Two electrons in a double well, in one dimension

Two electrons (ħ = m = 1) move in the continuum on the whole line, in the potential v(x) = −3/cosh²(x + 1.5) − 3.5/cosh²(x − 1.5). They have the softened Coulomb repulsion w(r) = 1/√(r² + 1). E is the lowest singlet, and E′ the lowest triplet.

Bounds, including those on v and orbital energies, are rounded outwards (lower ones down, upper ones up). Gaps come from the printed numbers.

Cutting the line at ±6 with Neumann conditions can only lower E, and v ≥ −0.002 outside. With one or two electrons out there, their repulsion dropped and the rest bounded as below, the energy is at least −2.465 − 0.002 = −2.467 or −2 × 0.002 = −0.004. So a lower bound for |x| < 6 holds on the whole line, up to −2.467.

Inside the cuts, orbitals 1 to 3 have energies of at least −2.465, −2.063, −0.915. Dropping w gives E ≥ −2 × 2.465 = −4.930.

A preliminary trial state gives E ≤ −4.22. Bazley's inequality w ≥ P[P(w + c)⁻¹P]⁻¹P − c holds for any projection P and shift c > 0. If P keeps the orbital products with energy under the cutoff −4.22 + c, all others stay at or above −4.22, and a finite matrix gives the bound. For the orbitals (1,1) alone, ⟨w⟩ ≈ 0.827 would become 1/1.203 − 0.05 ≈ 0.781 at c = 0.05. The cutoff −4.17 keeps (1,1) and (1,2), where 1/(w + 0.05) ≈ [[1.203, −0.245], [−0.245, 2.535]]. From unrounded entries and orbital energies, H becomes [[−4.131, 0.082], [0.082, −4.175]], which gives −4.238. The final trial state's main configurations in the first eight orbitals have these uncertified weights.
orbitals | energy | in that matrix's lowest state | in the final trial state
(1,2) | −2.465 − 2.063 = −4.528 | 0.6283 | 0.6274
(1,1) | −2 × 2.465 = −4.930 | 0.3717 | 0.3602
(2,2) | −2 × 2.063 = −4.126 | left out | 0.0092
(1,3) | −2.465 − 0.915 = −3.380 | left out | 0.0019
(2,3) | −2.063 − 0.915 = −2.978 | left out | 0.0010
all others | – | under 0.0005 | 0.0003

Rayleigh–Ritz with walls at ±6 gives upper bounds, and gaps are relative to w's effect, 0.705.
c | cutoff | Neumann states | lower | upper | gap
0.05 | −4.17 | 2 | −4.238 | −4.211 | 3.8%
1.5 | −2.72 | 6 | −4.2257 | −4.2240 | 0.24%
3 | −1.22 | 17 | −4.22512 | −4.22482 | 0.043%
5 | 0.78 | 41 | −4.225053 | −4.224987 | 0.0094%
10 | 5.78 | 105 | −4.2250379 | −4.2250312 | 0.00095%
So −4.2250379 ≤ E ≤ −4.2250312. Removing one electron leaves one electron in [−2.46447, −2.46446], costing 1.7605612 to 1.7605779.

The same method encloses the other state.
state | bound without w (inside the cuts) | main orbitals and weight | lower | upper | minus E
lowest triplet | −4.528 | (1,2), over 99% | −4.1859176 | −4.1859097 | [0.0391136, 0.0391282]

Other repulsions give:
w | E | E′ − E
0.1/√(r² + 1) | [−4.84648, −4.84647] | [0.35398, 0.35400]
0.25/√(r² + 1) | [−4.72419, −4.72418] | [0.28344, 0.28347]
0.5/√(r² + 1) | [−4.52735, −4.52734] | [0.17225, 0.17228]
1.5/√(r² + 1) | [−4.03449, −4.03448] | [0.01512, 0.01515]